Bounding an observable with 2-RDM conditions: 8 electrons in 7 orbitals of ethenethiol with its C1–C2 bond stretched to 2.40 Å

Ethenethiol (C₂H₄S, SMILES C=CS, with its heavy atoms numbered from the left), with its C1–C2 bond stretched from 1.32 to 2.40 Å. Bond lengths in Å: C2–S 1.75; C2–H6 1.08. We keep 8 electrons in 7 localized RHF/6-31G* orbitals, and freeze the other 24. Filled in the mean field: 1 = σ(C2–H6), 2 = σ(C1–C2), 3 = π(C2–S), 4 = p(C1). Empty: 5 = π*(C2–S), 6 = σ*(C1–C2), 7 = σ*(C2–H6).

H = Σ h_pq E_pq + ½ Σ (pq|rs)(E_pq E_rs − δ_qr E_ps), where E_pq = a_p†a_q + b_p†b_q, and a and b annihilate up and down electrons. Our bounds are for this finite model, defined by these rounded integrals, with h_pq = h_qp, (pq|rs) = (qp|rs) = (rs|pq) and all others zero. Repulsion integrals under 10 were replaced by their mean field. All energies are in millihartree.
h11 = −3185, h22 = −2990, h33 = −2239, h44 = −2016, h55 = −2688, h66 = −2248, h77 = −2246, h12 = −162, h16 = 13, h17 = −294, h26 = 202, h27 = −26, h34 = −101, h35 = −302, h45 = −182, h67 = 35
(11|11) = 714, (11|22) = 402, (11|33) = 264, (11|44) = 194, (11|55) = 460, (11|66) = 246, (11|77) = 647, (22|22) = 587, (22|33) = 261, (22|44) = 291, (22|55) = 469, (22|66) = 386, (22|77) = 411, (33|33) = 432, (33|44) = 155, (33|55) = 316, (33|66) = 179, (33|77) = 257, (44|44) = 495, (44|55) = 236, (44|66) = 476, (44|77) = 194, (55|55) = 514, (55|66) = 293, (55|77) = 446, (66|66) = 589, (66|77) = 248, (77|77) = 642
(12|12) = 17, (15|15) = 37, (17|17) = 156, (24|24) = 11, (25|25) = 55, (26|26) = 80, (27|27) = 28, (35|35) = 58, (45|45) = 36, (46|46) = 28, (56|56) = 11, (57|57) = 25
(11|12) = 21, (11|16) = 20, (11|26) = −83, (11|27) = 41, (11|34) = 21, (11|35) = 80, (11|45) = 61, (22|12) = 17, (22|17) = 97, (22|26) = −93, (22|27) = −17, (22|34) = 19, (22|35) = 82, (22|45) = 44, (33|17) = 35, (33|26) = −38, (33|27) = −11, (33|35) = −49, (33|45) = 36, (44|16) = −17, (44|17) = 23, (44|26) = 72, (44|35) = 28, (44|45) = −73, (55|12) = 20, (55|17) = 105, (55|26) = −91, (55|34) = 21, (55|35) = 80, (55|45) = 63, (66|16) = −21, (66|17) = 42, (66|26) = 74, (66|27) = −10, (66|35) = 41, (66|45) = −54, (77|12) = 14, (77|16) = 18, (77|17) = −15, (77|26) = −86, (77|27) = 31, (77|34) = 20, (77|35) = 77, (77|45) = 58
(12|17) = 16, (12|27) = 16, (13|15) = 12, (15|25) = 26, (15|57) = 27, (17|26) = −31, (17|35) = 26, (17|45) = 17, (17|67) = 10, (23|25) = 18, (24|25) = 17, (24|46) = 11, (25|56) = −21, (25|57) = 18, (26|35) = −22, (26|45) = −41, (27|67) = −11, (34|35) = 11, (35|45) = 12

We want two-sided bounds on A = s4, the probability that p(C1) is singly occupied, in the lowest singlet. Which conditions matter for it? The variational 2-RDM (two-electron reduced density matrix) lower bound, or bootstrap, is a semidefinite program. Its unknowns are the one- and two-body moments (expectation values), and it minimizes ⟨H⟩ under conditions that the true state meets. The moments that it finds, the minimizer, need not be those of any state. They can be taken real, and averaged over spin rotations and the changes of orbitals' signs that leave H unchanged. We start with the sum rules ⟨N⟩ = 8, ⟨E_pq N⟩ = 8⟨E_pq⟩ and ⟨S²⟩ = 0, and with ⟨O†O⟩ ≥ 0 for every O that removes two electrons (the P condition), adds two (Q) or moves one (G). To bound A, we minimize ⟨A⟩ or ⟨−A⟩ instead, with the ceiling ⟨H⟩ ≤ −12528.82, which is just above the energy of multireference CISD (up to two electrons moved from 2222000, 2221100 or 2121110). We build several such CI states with the help of the exact eigenvector, and pick one with a small error. At each step we try further conditions, going on to larger ones, up to a limit, if none gains much. We shortlist them by their results, and from that list keep the cheapest that narrows the range at least nine tenths as much as the best. Tables also give the gain in the energy bound.

For orbital 1, say, α1 = a1†a1, β1 = b1†b1, α1′ = 1 − α1, n1 = E11, m1 = 2 − n1, S1 is its spin, and z1, s1 and d1 project on zero, single and double occupation. A configuration lists the number of electrons in each orbital. We compare with a trial state, here the lowest singlet eigenvector, at −12530.365. Its main configurations, with their weights rounded down, are 2222000 33.0%, 2221100 31.7%, 2121110 23.7%, 2122010 4.3%, 2220200 1.7%, 1221110 1.6%. Numbers are computed in floating point unless they are called proved. Proved bounds are rounded outwards. Unproved energies and gains can be off by 1 in their last digit, as we round them so that they add up. Working uses the printed numbers, an expectation value given without working uses the unrounded moments, and a 0 may be a small number rounded.

The trial state has ⟨A⟩ = 0.5878. Adding λA to H, made Hermitian, would change its energy by λ⟨A⟩ − ½χλ² to second order, with χ = 3.97 per hartree. So actual states with a small extra energy g can shift ⟨A⟩ by about √(2χg). P, Q and G bound the energy by −12545.933, which is g = 17.113 below the ceiling, and that suggests a range of ±0.3686. Diagonalizing H + λA for all λ shows that actual singlet states within that g shift it by −0.3770 and +0.3011 at most.

Step 1. The range is 0.1863 to 0.9060, a width of 0.7197. We always look at the end that is further from the trial state's value. Here that is the lower end, the minimizer of ⟨A⟩. We show a few of the moments, rounded, in units of 10⁻³. We mostly pick ones that differ a lot from the trial state's, or that A or a test below depends on.
moment | meaning | trial state | minimizer
m4 | holes in p(C1) | 639 | 298
n5 | electrons in π*(C2–S) | 644 | 294
n6 | electrons in σ*(C1–C2) | 337 | 210
s4 | p(C1) singly occupied | 588 | 186
z4 | p(C1) empty | 26 | 56
S4·S5 | spin correlation of p(C1) and π*(C2–S) | −405 | −138
E71² | a pair from σ(C2–H6) to σ*(C2–H6) | −165 | −202
Against the trial state, the minimizer changes the terms of H that move no electrons by −80.97. Among the others, it saves most on moving a pair from σ(C2–H6) to σ*(C2–H6) (−5.74), then a pair from π(C2–S) to π*(C2–S) (−5.27), then a pair from p(C1) to σ*(C1–C2) (−4.84).
With K = n5 + n6 + n7 electrons excited, ⟨K(K − 1)⟩/⟨K⟩ would be 1 for double excitations alone. It is 0.72 in the trial state and 1.37 in the minimizer, whose excitations come in larger bunches.

In the first two steps we search separately for broken equations ⟨[H, E_pq]⟩ = 0, and may reserve a numbered test for one of them, even if other kinds of test promise more. To find the other numbered tests, we scan thousands of simple inequalities at the minimizer, and pick a few that it breaks, favouring short ones with a large estimated gain.

(1) An eigenstate's energy doesn't change to first order when p(C1) is rotated into π*(C2–S), so ⟨[H, E54]⟩ = 0. We write out the commutator's largest terms, with the moments as plain numbers, and add the others last.
⟨[H, E54]⟩ = ⟨−163 E62E54 + 212 E54 − 164 E62 − 272 S4·S5 + 136 E54² − 68 m4n5 − 108 n6 + …⟩ = −163(0.4812) + 212(0.3543) − 164(0.287) − 272(−0.1379) + 136(−0.2727) − 68(0.3721) − 108(0.2098) + 40.1 ≈ −57.83, which is impossible.

Erdahl's T2 condition is ⟨O†O + OO†⟩ ≥ 0 for any sum O of products of a creator followed by two annihilators. The three-body terms cancel.
(2) This tests the spins and occupations of p(C1), π*(C2–S) and σ*(C1–C2) with the T2 operators u = b4†a4a5 and v = b6†a5a6, writing (u,v) for ⟨u†v + vu†⟩.
(u,u) = ⟨α4β4′α5 + α4′β4α5′⟩ = ⟨½ m4 − z4 + ⅔ S4·S5⟩ = ½(298) − 56 + ⅔(−138) = 1
(v,v) = ⟨α5α6β6′ + α5′α6′β6⟩ = ⟨½ n6 − d6 + ⅔ S5·S6⟩ = ½(210) − 33 + ⅔(−34) ≈ 49
(u,v) = ⟨a4†b6†b4a6⟩ = ⟨−⅔ S4·S6⟩ = −⅔(31) ≈ −20.7
For O = 3u + v, (O,O) = 9(1) + 49 + 6(−20.7) ≈ −66, which is impossible. The trial state gives 81.

(3) This tests the amplitude for moving an electron from p(C1) to π*(C2–S) with the T2 operators u = E64a5, v = E65a5 and w = E46a5.
(u,u) = ⟨n5 − ½ m4n5 + ½ m4n6 − ½ n5n6 − 2 S4·S6⟩ = 294 − ½(372) + ½(250) − ½(221) − 2(31) = 60.5
(v,v) = ⟨½ n6 + d5 − ½ n5n6⟩ = ½(210) + 49 − ½(221) = 43.5
(w,w) = ⟨2 − m4 − n5 − n6 + ½ m4n5 + ½ m4n6 + ½ n5n6 − 2 S4·S6⟩ = 2000 − 298 − 294 − 210 + ½(372) + ½(250) + ½(221) − 2(31) = 1557.5
(u,v) = ⟨½ E54n5 + ½ E64E56⟩ = ½(−98) + ½(−8) = −53
(u,w) = ⟨E64²⟩ = −214
(v,w) = ⟨½ E64E65⟩ = ½(−61) = −30.5
For O = 6u + 6v + w, (O,O) = 36(60.5) + 36(43.5) + 1557.5 + 72(−53) + 12(−214) + 12(−30.5) = −1448.5, which is impossible. The trial state gives 3544.

T1 is like T2, but for products of three annihilators. Braces limit O to some orbitals. Three sets in braces give the orbitals for each of O's three factors. Doublet or quartet limits O to that spin. We can ask that a few orbitals have a positive reduced density matrix, with only the electron numbers and spins that the other orbitals can complete. Its higher moments are new unknowns, shared with any other condition on those orbitals. The Brillouin conditions are ⟨[H, E_pq]⟩ = 0, which holds in any eigenstate. The stability condition is ⟨[O†, [H, O]]⟩ ≥ 0 for every combination O of the E_pq, which keeps N and S and so can't lower the energy.
A condition's cost is its number of Lagrange multipliers: one for an equation or inequality, and r(r + 1)/2 for each spin block with r rows, which makes 3724 for P, Q and G.
To search for good orbitals for a type of condition, we estimate the gains of many choices for the end that we look at, solve with up to three of the most promising, and list the best for that end. Other candidates may just take the orbitals of a numbered test. In all we solve with 14 conditions, and list 10. From a long list like this one we also drop some at random, but never the best of all for that end.
condition | cost | energy gain | least ⟨A⟩ | greatest ⟨A⟩ | width
(1) alone | 1 | 0.000 | 0.2219 | 0.8746 | 0.6527
(3) with any coefficients | 6 | 0.116 | 0.1916 | 0.9060 | 0.7144
Brillouin conditions | 21 | 0.000 | 0.2460 | 0.8728 | 0.6268
T2 on {4,6}†{5}{4,6} | 46 | 0.172 | 0.1900 | 0.9048 | 0.7148
density matrix of {2,4,6} | 105 | 1.327 | 0.2112 | 0.8780 | 0.6668
doublet T1 on {4,5}{2,4,6}{2,5,6} | 171 | 2.910 | 0.2371 | 0.8773 | 0.6402
density matrices of {2,4,6} and {4,5,6} | 210 | 3.224 | 0.2307 | 0.8629 | 0.6322
T2 on {2,4,5}†{4,6}{2,4,6} | 345 | 1.025 | 0.2167 | 0.8886 | 0.6719
T2 on {4,5,6} | 423 | 1.116 | 0.2040 | 0.8987 | 0.6947
stability condition | 1225 | 0.000 | 0.1863 | 0.9060 | 0.7197
The Brillouin conditions close 0% of the energy gap, and 13% of the range. We keep the Brillouin conditions.

Step 2. We look at the lower end, the minimizer of ⟨A⟩.
moment | meaning | trial state | minimizer
m4 | holes in p(C1) | 639 | 314
n5 | electrons in π*(C2–S) | 644 | 306
s4 | p(C1) singly occupied | 588 | 246
S4·S5 | spin correlation of p(C1) and π*(C2–S) | −405 | −185
E52E64 | electrons from σ(C1–C2) to π*(C2–S) and from p(C1) to σ*(C1–C2) | −40 | −140
⟨K(K − 1)⟩/⟨K⟩ is 1.23, against 0.72 in the trial state.

(4) This tests the amplitude for moving an electron from σ(C1–C2) to σ*(C1–C2) with the T2 operators u = b4†a4a5, v = b4†a2a6 and w = b6†a2a5.
(u,u) = ⟨α4β4′α5 + α4′β4α5′⟩ = ⟨½ m4 − z4 + ⅔ S4·S5⟩ = 0
(v,v) = ⟨α2β4′α6 + α2′β4α6′⟩ = ⟨½ m2 − ¼ m2m4 − ¼ m2n6 + ¼ m4n6 + ⅓ S2·S4 + ⅓ S2·S6 + ⅓ S4·S6⟩ = 19
(w,w) = ⟨α2α5β6′ + α2′α5′β6⟩ = ⟨½ n5 − ¼ m2n5 + ¼ m2n6 − ¼ n5n6 + ⅓ S2·S5 + ⅓ S2·S6 + ⅓ S5·S6⟩ = 69
(u,v) = ⟨a2†a6†a5a4⟩ = ⟨⅙ E24E65 − ⅙ E64E25⟩ = 2
(u,w) = ⟨−a4†b6†b4a2⟩ = ⟨⅙ E62m4 − ⅓ E64E42⟩ = 22
(v,w) = ⟨−a6†b6†b4a5⟩ = ⟨−½ E64E65⟩ = 37
For O = 2u + v − w, (O,O) = 4(0) + 19 + 69 + 4(2) − 4(22) − 2(37) = −66, which is impossible. The trial state gives 95.

T2′ extends T2 by letting each of its two squares add its own single annihilators, on any of the same orbitals, to O. A triangle inequality says that the probabilities of an occupation pattern on three spin orbitals and of its opposite have a nonnegative sum.
We solve with 10 conditions, and list 7.
condition | cost | energy gain | least ⟨A⟩ | greatest ⟨A⟩ | width
(4) alone | 1 | 0.000 | 0.2540 | 0.8728 | 0.6188
T2 on {4,6}†{2,4}{5,6} | 172 | 0.191 | 0.2556 | 0.8701 | 0.6145
quartet T2 on {2,4,5,6} | 300 | 3.645 | 0.2943 | 0.8299 | 0.5356
T2′ on {2,4,6} | 606 | 0.598 | 0.2661 | 0.8603 | 0.5942
T1 on {1,2,6}{2,4,5}{1,4,5,6} | 721 | 5.054 | 0.3017 | 0.8171 | 0.5154
all triangle inequalities | 728 | 0.112 | 0.2469 | 0.8693 | 0.6224
density matrix of {2,4,5,6} | 902 | 5.563 | 0.3182 | 0.7906 | 0.4724
We keep the density matrix of {2,4,5,6}.

Step 3. We look at the lower end, the minimizer of ⟨A⟩. The unit is now 10⁻⁴.
moment | meaning | trial state | minimizer
n5 | electrons in π*(C2–S) | 6439 | 3511
s4 | p(C1) singly occupied | 5878 | 3182
m2n7 | holes in σ(C1–C2) times electrons in σ*(C2–H6) | 69 | 345
S4·S5 | spin correlation of p(C1) and π*(C2–S) | −4049 | −2275
E62E54 | electrons from σ(C1–C2) to σ*(C1–C2) and from p(C1) to π*(C2–S) | 4597 | 5958
⟨K(K − 1)⟩/⟨K⟩ is 0.95, against 0.72 in the trial state.

(5) An odd number of electrons in σ(C2–H6), σ(C1–C2) and σ*(C2–H6) leaves a net spin. With Y = m1 + m2 − n7 − 1 and T = S1 − S2 + S7, Y + 2Tz is odd, so its square is at least 1, and averaging over rotations gives 3Y² + 4T² ≥ 3.
⟨Y²⟩ = ⟨1 − m1 − m2 + 3 n7 + 2 z1 + 2 z2 + 2 d7 + 2 m1m2 − 2 m1n7 − 2 m2n7⟩ = 10000 − 367 − 1999 + 3(264) + 2(116) + 2(99) + 2(123) + 2(308) − 2(495) − 2(345) = 8038
⟨T²⟩ = ⟨¾ s1 + ¾ s2 + ¾ s7 − 2 S1·S2 + 2 S1·S7 − 2 S2·S7⟩ = ¾(134) + ¾(1801) + ¾(18) − 2(1) + 2(−16) − 2(0) ≈ 1431
⟨3Y² + 4T² − 3⟩ = 3(8038) + 4(1431) − 30000 = −162, which is impossible. The trial state gives 273.

(6) This tests the amplitude for moving two electrons from σ(C2–H6) and σ(C1–C2) to π*(C2–S) with the T1 operators u = a1b2a7, v = a1b1a7 and w = a5b5a7.
(u,u) = ⟨α1β2α7 + α1′β2′α7′⟩ = ⟨½ n7 + ¼ m1m2 − ¼ m1n7 − ¼ m2n7 − ⅓ S1·S2 + ⅓ S1·S7 − ⅓ S2·S7⟩ = −7, which is already impossible
(v,v) = ⟨α1β1α7 + α1′β1′α7′⟩ = ⟨½ n7 + z1 − ½ m1n7⟩ = 1
(w,w) = ⟨α5β5α7 + α5′β5′α7′⟩ = ⟨1 − n5 − ½ n7 + d5 + ½ n5n7⟩ = 6668
(u,v) = ⟨−b2†b1α1′ + b2†b1α7⟩ = ⟨−½ E21m1 + ⅓ E21n7 + ⅙ E71E27⟩ = 3
(u,w) = ⟨a5†b5†b2a1⟩ = ⟨½ E51E52⟩ = −458
(v,w) = ⟨a5†b5†b1a1⟩ = ⟨½ E51²⟩ = −230
For O = 15u + 5v + w, (O,O) = 225(−7) + 25(1) + 6668 + 150(3) + 30(−458) + 10(−230) = −10472, which is impossible. The trial state gives 2529.

Three-positivity is ⟨O†O⟩ ≥ 0 for every O with terms of degree one and three, with the three-body moments as new unknowns.
We solve with 14 conditions, and list 7.
condition | cost | energy gain | least ⟨A⟩ | greatest ⟨A⟩ | width
(6) alone | 1 | 0.648 | 0.3291 | 0.7892 | 0.4601
density matrix of {1,2,7} | 105 | 1.065 | 0.3399 | 0.7864 | 0.4465
T1 on {1,2,5,6,7} | 875 | 3.209 | 0.3592 | 0.7644 | 0.4052
density matrix of {1,2,5,7} | 902 | 4.960 | 0.3903 | 0.7562 | 0.3659
three-positivity on {1,2,7} | 1094 | 1.004 | 0.3393 | 0.7867 | 0.4474
stability condition | 1225 | 0.000 | 0.3182 | 0.7906 | 0.4724
doublet T2 on {1,2,3,5,6}†{1,7}{1,2,5,7} | 1830 | 1.471 | 0.3364 | 0.7799 | 0.4435
We keep the density matrix of {1,2,5,7}.

Step 4. We look at the lower end, the minimizer of ⟨A⟩.
moment | meaning | trial state | minimizer
n5 | electrons in π*(C2–S) | 6439 | 4212
n6 | electrons in σ*(C1–C2) | 3372 | 2568
s4 | p(C1) singly occupied | 5878 | 3903
S6·S7 | spin correlation of σ*(C1–C2) and σ*(C2–H6) | −4 | 23
E62E54 | electrons from σ(C1–C2) to σ*(C1–C2) and from p(C1) to π*(C2–S) | 4597 | 5842

(7) This tests the amplitude for moving an electron from σ*(C1–C2) to σ*(C2–H6) with the T1 operators u = a1a2a7 and v = a1a2a6.
(u,u) = ⟨α1α2α7 + α1′α2′α7′⟩ = ⟨½ n7 + ¼ m1m2 − ¼ m1n7 − ¼ m2n7 + ⅓ S1·S2 + ⅓ S1·S7 + ⅓ S2·S7⟩ = ½(214) + ¼(111) − ¼(368) − ¼(113) + ⅓(−12) + ⅓(−17) + ⅓(1) ≈ 5.2
(v,v) = ⟨α1α2α6 + α1′α2′α6′⟩ = ⟨½ n6 + ¼ m1m2 − ¼ m1n6 − ¼ m2n6 + ⅓ S1·S2 + ⅓ S1·S6 + ⅓ S2·S6⟩ = ½(2568) + ¼(111) − ¼(385) − ¼(2430) + ⅓(−12) + ⅓(−144) + ⅓(−1435) ≈ 78
(u,v) = ⟨a7†a6 − a7†a6α1′ − a7†a6α2′⟩ = ⟨½ E76 − ⅙ E76m1 − ⅙ E76m2 − ⅙ E71E16 − ⅙ E72E26⟩ = ½(−100) − ⅙(0) − ⅙(−64) − ⅙(51) − ⅙(−66) ≈ −37
For O = 3u + v, (O,O) = 9(5.2) + 78 + 6(−37) ≈ −97, which is impossible. The trial state gives 121.

(8) The spin of σ*(C1–C2) can couple to σ*(C2–H6) only while that holds one electron, and S6·S7 is −¾ in a singlet and ¼ in a triplet. So S6·S7 ≤ ¼ s7.
⟨¼ s7 − S6·S7⟩ = ¼(43) − 23 = −12.25, which is impossible. The trial state gives 12.7.

We solve with 12 conditions, and list 10.
condition | cost | energy gain | least ⟨A⟩ | greatest ⟨A⟩ | width
(8) alone | 1 | 0.015 | 0.3906 | 0.7562 | 0.3656
(8) for every choice of orbitals | 42 | 0.015 | 0.3906 | 0.7562 | 0.3656
T1 on {1,2,6,7} | 220 | 0.428 | 0.3958 | 0.7500 | 0.3542
density matrices of {1,2,6}, {1,6,7}, {2,6,7} and {5,6,7} | 420 | 0.435 | 0.3945 | 0.7508 | 0.3563
quartet T1 | 630 | 0.508 | 0.3971 | 0.7498 | 0.3527
density matrix of {1,2,6,7} | 902 | 1.482 | 0.4120 | 0.7376 | 0.3256
T1 on {1,2,6,7}{4,5,6,7}{1,2,4,6,7} | 2163 | 1.429 | 0.4096 | 0.7369 | 0.3273
T2 on {1,2,4,6,7}†{2,4,5}{1,2,4,5,6} | 6600 | 1.075 | 0.4042 | 0.7444 | 0.3402
all of T1 | 6958 | 2.152 | 0.4237 | 0.7273 | 0.3036
T2 on {1,2,4,5,6}†{2,3,4,5}{1,2,3,4,5,6} | 15365 | 1.388 | 0.4101 | 0.7420 | 0.3319
We keep all of T1.

In one more step we solve with 10 conditions, but the one that we would keep narrows the range by only 3%. We stop without it.

For comparison, we add whole conditions to P, Q and G in place of ours.
condition | cost | energy gap | width | width with the Brillouin conditions too
all of T1 | 6958 | 4.409 | 0.4289 | 0.3670
all of T2′ | 74781 | 1.225 | 0.2913 | 0.2464

For the conditions that we kept, the Lagrange multipliers write A and −A as constants plus terms with nonnegative expectation values (sum-of-squares certificates, too long to print). Rounding them and the trial state, checking in exact arithmetic and rounding the result outwards proves 0.4237 ≤ ⟨A⟩ ≤ 0.7273.